A band-filling lower bound for the infinite-U Hubbard model on the triangular bilayer at n = 5/6

Spin-½ electrons move on an infinite two-dimensional lattice with sites A and B in each cell, and the operators c are projected so that no site is doubly occupied. Each cell's bonds, with the far end's cell offset in brackets, are of two types:
  α: A–A(1,0), B–B(1,0), A–A(0,1), B–B(0,1), A–A(1,1), B–B(1,1)
  β (between the layers): A–B
Each site has seven bonds.

  H = −Σ_bonds t T_ij,

with T_ij = Σ_σ (c†_iσ c_jσ + h.c.) and n_i = n_i↑ + n_i↓. Here t = 1. There are n = 5/6 electrons per site, or 5/3 per cell, and e is the ground-state energy per site. How well does Pauli's principle for the projected operators bound e?

Bounds are rounded outwards (lower ones down, upper ones up), and a tiny safety margin can shift even round values. Gaps and percentages come from the printed numbers.

All sites are equivalent, so a ground state averaged over lattice symmetries and spin rotations has ⟨n_iσ⟩ = 5/12. The projected operators obey {c_iσ, c†_jσ} = δ_ij (1 − n_i,−σ), so a level ε of the hopping matrix holds at most 7/12 of an electron of each spin. For any μ,
  e ≥ (5/6)μ + 2 avg f(ε), with f = min(0, τ) and τ = (7/12)(ε − μ),
where avg is the mean over the levels.

At wave vector k the levels solve ε² + (4 cos k₁ + 4 cos k₂ + 4 cos(k₁ + k₂))ε + 5 + 4 cos k₁ + 4 cos k₂ + 2 cos 2k₁ + 4 cos(k₁ + k₂) + 4 cos(k₁ − k₂) + 2 cos 2k₂ + 4 cos(2k₁ + k₂) + 4 cos(k₁ + 2k₂) + 2 cos(2k₁ + 2k₂) = 0. Let w sum the products of t over the walks of j steps from A to each site. By j:
    1: 1 on A(−1,−1), A(−1,0), A(0,−1), B, A(0,1), A(1,0), A(1,1). Σw² = 7.
    2: 7 on A; 2 on 18 sites; 1 on 6 sites. Σw² = 127.
    3: 19 on B; 18 on 6 sites; 12 on A; 6 on 24 sites; 3 on 18 sites; 1 on 6 sites. Σw² = 3481.
    4: 127 on A; 72 on 6 sites; 64 on 6 sites; 60 on 6 sites; 48 on B; 40 on 6 sites; 24 on 12 sites; 16 on 12 sites; 12 on 18 sites; 6 on 6 sites; 4 on 18 sites; 1 on 6 sites. Σw² = 118399.
    5: 511 on B; 495 on 6 sites; 480 on A; 320 on 6 sites; 280 on 6 sites; 260 on 12 sites; 180 on 6 sites; 150 on 12 sites; 85 on 6 sites; 80 on 12 sites; 60 on 6 sites; 40 on 6 sites; 35 on 12 sites; 30 on 6 sites; 20 on 18 sites; 10 on 12 sites; 5 on 18 sites; 1 on 6 sites. Σw² = 4502377.
    6: 3481 on A; 2610 on 6 sites; 2400 on B; 2346 on 6 sites; 2070 on 6 sites; 1620 on 6 sites; 1440 on 6 sites; 1320 on 6 sites; 930 on 12 sites; 780 on 12 sites; 710 on 6 sites; 470 on 6 sites; 420 on 6 sites; 330 on 12 sites; 240 on 6 sites; 210 on 12 sites; 171 on 6 sites; 120 on 6 sites; 90 on 12 sites; 66 on 12 sites; 60 on 12 sites; 30 on 18 sites; 20 on 6 sites; 15 on 12 sites; 6 on 18 sites; 1 on 6 sites. Σw² = 181870129.
The moment M_j = avg ε^j is (−1)^j w at the start, and M_2j = Σw². These and longer walks give M_1 = 0, M_2 = 7, M_3 = −12, M_4 = 127, M_5 = −480, M_6 = 3481, M_7 = −18060 and M_8 = 118399.

A site's |t| add up to 7, so x = ε/7 lies in [−1, 1], and any polynomial p(x) ≤ f there gives a bound. It suffices that p ≤ 0 and p ≤ τ, which exact root isolation confirms. The mean of x^j is M_j/7^j, shown rounded where it is long.
  μ = 1.2: τ = (7/12)ε − 0.7, p = −2.458x² + 2.884x − 0.847, and 1 + 2(−0.847 − 2.458 × 1/7) gives e ≥ −1.3963.
  μ = 2: τ = (7/12)ε − 7/6, p = −2.514x⁴ − 3.498x³ − 1.222x² + 4.08x − 1.167, and 5/3 + 2(−1.167 − 1.222 × 1/7 − 3.498 × (−12/343) − 2.514 × 0.052895) gives e ≥ −1.0377.
  μ = 2.3: τ = (7/12)ε − 161/120, p = −1.858x⁶ − 5.075x⁵ − 4.9x⁴ − 1.867x³ − 0.153x² + 4.118x − 1.343, and 23/12 + 2(−1.343 − 0.153 × 1/7 − 1.867 × (−12/343) − 4.9 × 0.052895 − 5.075 × (−0.028560) − 1.858 × 0.029588) gives e ≥ −1.0209.
For the last, with each entry rounded from its exact value:
ε | τ | f | p
−7 | −5.425 | −5.425 | −5.430
−5.25 | −4.404 | −4.404 | −4.407
−3.5 | −3.383 | −3.383 | −3.384
−1.75 | −2.363 | −2.363 | −2.368
0 | −1.342 | −1.342 | −1.343
1.75 | −0.321 | −0.321 | −0.377
3.5 | 0.700 | 0 | −0.050
5.25 | 1.721 | 0 | −2.214
7 | 2.742 | 0 | −11.078

Upper bounds come from trial states. Uncorrelated sites, filled at random, have energy 0. A Fermi sea with one fixed spin direction on each site (a net spin of 0.42 per site) gives e ≤ −0.5493. Separate strips holding 5/7 of the bonds, in matrix-product states of bond dimension 120, give e ≤ −0.5599. A gap is the distance from a lower bound to −0.5599, relative to the energy 0.5599 gained over the uncorrelated sites.

Higher degrees use longer walks:
highest degree allowed | μ | lower bound | gap | seconds
2 | 1.2 | −1.3963 | 149% | 0.1
4 | 2 | −1.0377 | 85% | 0.1
6 | 2.3 | −1.0209 | 82% | 0.2
8 | 1.87 | −1.0078 | 80% | 0.2
12 | 1.81 | −0.9723 | 74% | 0.3
16 | 1.83 | −0.9657 | 72% | 0.6
24 | 1.77 | −0.9554 | 71% | 1

Without the projection, the degree-24 bound on the free band is −2.1917, a gap of 291%. The table's last row closes 76% of that.

Anderson's bound instead spreads one cell of H − μN over equivalent terms of an operator h on the sites A00 A01 B01 A02 A11 A12, numbered from 1, and takes its lowest level over all particle numbers. Sites are named by position, so B10 is site B of cell (1,0). The best weights, at μ = 4.25, round to
  h = −1.5(T_12 + T_24)/2 − 1.5(T_15 + T_46)/2 − 1.5(T_25 + T_26)/2 − 1.5 T_56 − T_23 − 1.3(n_1 + n_4)/2 − 2.95 n_2 − 0.35 n_3 − 3.9(n_5 + n_6)/2.
With 0, 1, 2, … electrons the lowest levels are about 0.00, −4.77, −7.85, −8.72, −9.143, −9.149, −8.50. The proved minimum gives e ≥ [−9.1488 + 4.25 × 5/3]/2 ≥ −1.0328. Keeping more decimals of the minimum gives −1.0327.
Below, n varies, and new upper bounds are from mean-field states.
n | no projection | degree 24 | cluster | upper bound
1/8 | −0.7245 | −0.7164 | −0.8751 | −0.6213
1/4 | −1.2506 | −1.2040 | −1.5380 | −0.9527
1/2 | −1.9191 | −1.5965 | −1.8574 | −1.0578
3/4 | −2.1777 | −1.2274 | −1.3499 | −0.7446
5/6 | −2.1917 | −0.9554 | −1.0327 | −0.5599
7/8 | −2.1879 | −0.7806 | −0.7746 | −0.4289
The cluster beats the degree-24 bound at n = 7/8.

Result: −0.9554 ≤ e ≤ −0.5599, a gap of 71%. The lower bound comes from band filling at degree 24, by a separate certificate that is not shown. The best mean-field energy found, −0.5493, is too high by 0.0106 to 0.4061.